Closed-form bounds for a C₂₃H₁₇ radical with four hexagons in the Hubbard model

The molecule is C₂₃H₁₇, with the SMILES C=Cc1ccc([CH]c2c3ccccc3cc3ccccc23)cc1. Its 23 carbons, numbered in that order, have one π orbital each, and the 26 bonds are 1–2–…–21, 22–23, 3–23, 6–22, 8–21, 9–14 and 16–21. The Hamiltonian is H = −t Σ hᵢⱼ + U Σ nᵢ↑nᵢ↓, where hᵢⱼ = Σσ (c†ᵢσ cⱼσ + h.c.) hops along a bond. Here t = 1 and U = 1, so energies are in units of t.

We bracket E₀, the lowest energy of this finite lattice model with 23 π electrons, from the bond graph and its spectrum. Working figures are rounded, while bounds come from interval arithmetic.

Bounds are rounded outwards (lower ones down, upper ones up), and working figures to the nearest. Gaps and percentages come from the printed bounds, and a percentage after “at least” is rounded down.

The graph is bipartite, with the 12 atoms 1, 3, 5, 7, 9, 11, 13, 15, 17, 19, 21 and 22 on one sublattice and 11 on the other, so by Lieb's theorem the ground state has spin 1/2. Its adjacency matrix A has one zero eigenvalue, and the others are ±x, where y = x² solves y¹¹ − 26y¹⁰ + 289y⁹ − … − 288 = 0. So x = 2.4839, 2.1979, 2, 1.7321, 1.4142 (twice), 1 (three times), 0.8483 and 0.5289. Dropping the repulsion gives E₀ ≥ −2Σx ≥ −31.240.

Langer and Mattis's bound splits H − 5.75 by spin, into two copies of Tσ + 0.25Σsᵢ(nᵢσ − ½), where Tσ is one spin's hopping and sᵢ = 2nᵢ,−σ − 1 = ±1 is conserved. With s the diagonal matrix of those signs, each is at least −½tr√(A² + 0.0625 − 0.25(As + sA)). Changing sign on one sublattice reverses only the last term, so by concavity it can be dropped:
E₀ ≥ 5.75 − tr√(A² + 0.0625) ≈ 5.75 − 2(2.4964 + 2.2121 + 2.0156 + 1.7500 + 2×1.4361 + 3×1.0308 + 0.8844 + 0.5850) − 0.25 = −26.3162, and the certified bound is E₀ ≥ −26.317.

Counting closed walks avoids the eigenvalues. From tr A² = 52, Jensen's inequality gives E₀ ≥ 5.75 − 23√(52/23 + 0.0625) ≥ −29.308. The graph has 26 bonds, 36 two-bond paths, 50 three-bond paths, seven three-armed stars and four 6-cycles, so tr A⁴ = 2×26 + 4×36 = 196 and tr A⁶ = 2×26 + 12×36 + 6×50 + 12×7 + 12×4 = 916. The Gauss rule with these moments of y = x² has nodes at the roots of 451y² − 2719y + 2304, 1.020 and 5.009, with weights 15.845 and 7.155. It can only overestimate √(y + 0.0625), whose fourth derivative is negative, so E₀ ≥ −26.849, which recovers 82% of the 2.991 that Jensen lost.

For upper bounds, let the two spins fill the negative levels of −A with opposite staggered potentials ±Δ. At Δ = 0.05, with ω = √(x² + Δ²), each eigenvalue ±x contributes −x²/ω to the hopping energy and Δ/ω to the total staggered moment.

x | eigenvalues | ω | x²/ω | Δ/ω
2.4839 | 2 | 2.4844 | 2.4834 | 0.0201
2.1979 | 2 | 2.1985 | 2.1973 | 0.0227
2.0000 | 2 | 2.0006 | 1.9994 | 0.0250
1.7321 | 2 | 1.7328 | 1.7314 | 0.0289
1.4142 | 4 | 1.4151 | 1.4133 | 0.0353
1.0000 | 6 | 1.0012 | 0.9988 | 0.0499
0.8483 | 2 | 0.8498 | 0.8468 | 0.0588
0.5289 | 2 | 0.5313 | 0.5265 | 0.0941
0.0000 | 1 | 0.0500 | 0.0000 | 1.0000

The hopping energy is −31.2156, and the moment per atom is m = 0.08434. Each atom's double occupancy is (1 − mᵢ²)/4, and uneven moments only lower the total, so this spin-density wave's repulsion is at most 5.75(1 − m²) ≈ 5.7091, and E₀ ≤ −25.506. A self-consistent unrestricted determinant reaches −25.530, with |n↑ − n↓| = 0.28 (7, 15), 0.08 (1, 5, 13, 17, 22), 0.07 (3, 9, 11, 19, 21), 0.05 (8), 0.03 (6, 10, 12, 14, 16, 18, 20) and 0.02 (2, 4, 23) on the atoms in brackets.

A product of singlets puts the six-electron ground state on the hexagons {3, 4, 5, 6, 22, 23}, {9, 10, 11, 12, 13, 14} and {16, 17, 18, 19, 20, 21} (at most −6.6011 each) and the two-electron one on 1–2 and 7–8 (0.5 − √4.25 = −1.5616 each), and leaves one electron on atom 15. The other six bonds average to zero, so E₀ ≤ −22.926.

With the unrestricted determinant, −26.317 ≤ E₀ ≤ −25.530, a gap of 3.1% of that state's binding energy from separate atoms. A matrix-product state of bond dimension 200 reaches −25.889, so at least 45% of that gap is on the upper side. Redoing the closed-form constructions at other U gives:

U | E₀ ≥ | ≤ spin-density wave | ≤ product of singlets | gap to the best of these
0.5 | −28.636 | −28.369 | −25.356 | 0.94%
2 | −22.438 | −19.851 | −18.700 | 13%
4 | −16.956 | −11.960 | −12.662 | 34%
8 | −10.967 | −6.353 | −7.088 | 55%
16 | −6.164 | −3.230 | −3.673 | 68%